Bounds on ground-state correlations in the Kondo lattice model on the chain at n = 1

Spin-½ electrons move on an infinite one-dimensional lattice. Each site i also has a localized spin ½, labelled i′. The bonds are j–(j+1). Each site has two bonds.

  H = −Σ_bonds t T_ij + Σ_sites J_K S_i·S_i′,

with T_ij = Σ_σ (c†_iσ c_jσ + h.c.), q_i = n_i − 1 and S_i the spin at i. Here t = 1 and J_K = −2. There is n = 1 electron per site, and e is the ground-state energy per site. What can be proved about ⟨S_0·S_0′⟩ and ⟨T_01⟩ and about other local means, in any ground state averaged over the translations and point symmetries of H?

Bounds and proved ranges are rounded outwards (lower ends down, upper ends up). Percentages and ratios come from the printed numbers.

Averaging also over spin rotations and the particle–hole symmetry changes none of the means bounded here. The state's expectation values (moments) have the given density, and obey four more kinds of constraint. Minimizing and maximizing a mean over all symmetric moments that do so is a semidefinite program, whose dual certifies the range.

Positivity: ⟨O†O⟩ ≥ 0 for every O on one bond, and for all linear combinations of the following. Operators are taken from windows: those of radius 0 to 6, counted in bonds, around the sites 0 1 hold 2, 4, 6, 8, 10, 12 and 14 sites. The largest supplies c_i; {b_i, S_i′ c_i}. That of radius 5 supplies S_i; {n_i, n_i², S_i S_i′}; c_i c_i; c†_i c_j; c_i c_j; q_i c_j; S_i c_j; c†_i c_j c_j; q_i c_l. Here a pair i, j is a bond; l is two bonds from i; b_iσ = (2n_i,−σ − 1)c_iσ. Adjoints and all spin components are included, and an index may be primed. These involve 737 moments and give e ≥ −1.4633.

Energy: a ground state lies below every trial state. Uncorrelated sites, filled at random so as to minimize just the on-site terms, have energy −0.5. A Fermi sea among frozen local spins (hardly any net spin) gives e ≤ −1.4028. Matrix-product states of bond dimension 16, 40 and 100 give e ≤ −1.4239, −1.4312 and −1.4323. So the moments' energy is held below −1.4323.

Stationarity: ⟨[H, O]⟩ = 0 for every number-conserving O. A search among O of low degree gave 14 independent equations with no new moments, raising the bound to −1.4629.

Stability: the state is a ground state of H − μN for some chemical potential μ, so ⟨O†[H − μN, O]⟩ ≥ 0. This is imposed for linear combinations of one-site operators from the window of radius 5. Particle–hole symmetry allows μ = 0, so they may add or remove particles. For Hermitian O it is the sum rule ⟨[O, [H, O]]⟩ ≥ 0:
  O = q_0 gives 2⟨T_01⟩ ≥ 0;
  O = Sᶻ_0 gives (4/3)⟨S_0·S_0′⟩ + 0.5⟨T_01⟩ ≥ 0.

The table has the proved ranges as constraints are added, and then as some are weakened again.
constraints | ⟨S_0·S_0′⟩ | ⟨T_01⟩ | seconds
single bonds and energy | −0.2058 to 0.2285 | 0.975 to 2.000 | 0.1
positivity and energy | 0.0878 to 0.1673 | 1.097 to 1.257 | 6
+ stationarity | 0.1028 to 0.1439 | 1.144 to 1.227 | 5
+ stability | 0.1033 to 0.1439 | 1.144 to 1.226 | 7
all four, with the mean-field ceiling −1.4028 | 0.0816 to 0.1487 | 1.105 to 1.240 | 6
no energy ceiling | 0.0631 to 0.1523 | 1.029 to 1.240 | 5
no energy ceiling and no stability | −0.6126 to 0.2500 | −1.254 to 1.261 | 4
For ⟨S_0·S_0′⟩, stationarity narrows the range by 48%, and stability then narrows it by 1.2%. With no ceiling it is 2.2 times as wide, and there stability cuts 90% of the range. For ⟨T_01⟩, stationarity narrows the range by 48%, and stability then narrows it by 1.2%. With no ceiling it is 2.6 times as wide, and there stability cuts 92% of the range.

With all constraints, and P_ij = c†_i↑ c†_i↓ c_j↓ c_j↑ + h.c., the proved ranges are these, beside uncertified values.
mean | bonds apart | proved range | best trial state | mean field
⟨q_0²⟩ | 0 | 0.357 to 0.487 | 0.406 | 0.405
⟨T_01⟩ | 1 | 1.144 to 1.226 | 1.184 | 1.184
⟨T_03⟩ | 3 | −0.451 to −0.199 | −0.323 | −0.301
⟨S_0·S_0′⟩ | 0 | 0.1033 to 0.1439 | 0.1243 | 0.1093
⟨S_0′·S_1′⟩ | 1 | −0.639 to 0.010 | −0.374 | −0.250
⟨S_0·S_1⟩ | 1 | −0.237 to −0.127 | −0.180 | −0.179
⟨S_0·S_2⟩ | 2 | −0.107 to 0.128 | 0.042 | 0.050
⟨S_0′·S_2′⟩ | 2 | −0.590 to 0.250 | 0.226 | 0.250
⟨S_0′·S_3′⟩ | 3 | −0.695 to 0.250 | −0.238 | −0.250
⟨S_0·S_3⟩ | 3 | −0.190 to 0.157 | −0.047 | −0.056
⟨q_0 q_1⟩ | 1 | −0.254 to −0.104 | −0.171 | −0.175
⟨q_0 q_2⟩ | 2 | −0.093 to 0.078 | −0.010 | −0.010
⟨q_0 q_3⟩ | 3 | −0.147 to 0.129 | −0.012 | −0.011
⟨q_0 q_4⟩ | 4 | −0.171 to 0.168 | −0.003 | −0.002
⟨P_01⟩ | 1 | 0.104 to 0.235 | 0.171 | 0.175
⟨P_02⟩ | 2 | −0.119 to 0.099 | −0.010 | −0.010

The sign of the spin correlation is antiferromagnetic for ⟨S_0·S_1⟩, and ferromagnetic for ⟨S_0·S_0′⟩, and left open for ⟨S_0′·S_1′⟩, ⟨S_0·S_2⟩, ⟨S_0′·S_2′⟩, ⟨S_0′·S_3′⟩ and ⟨S_0·S_3⟩. The ranges exclude none of the mean-field values. The energy itself is known to 3.3% of the 0.9323 gained over the uncorrelated sites: −1.4629 ≤ e ≤ −1.4323.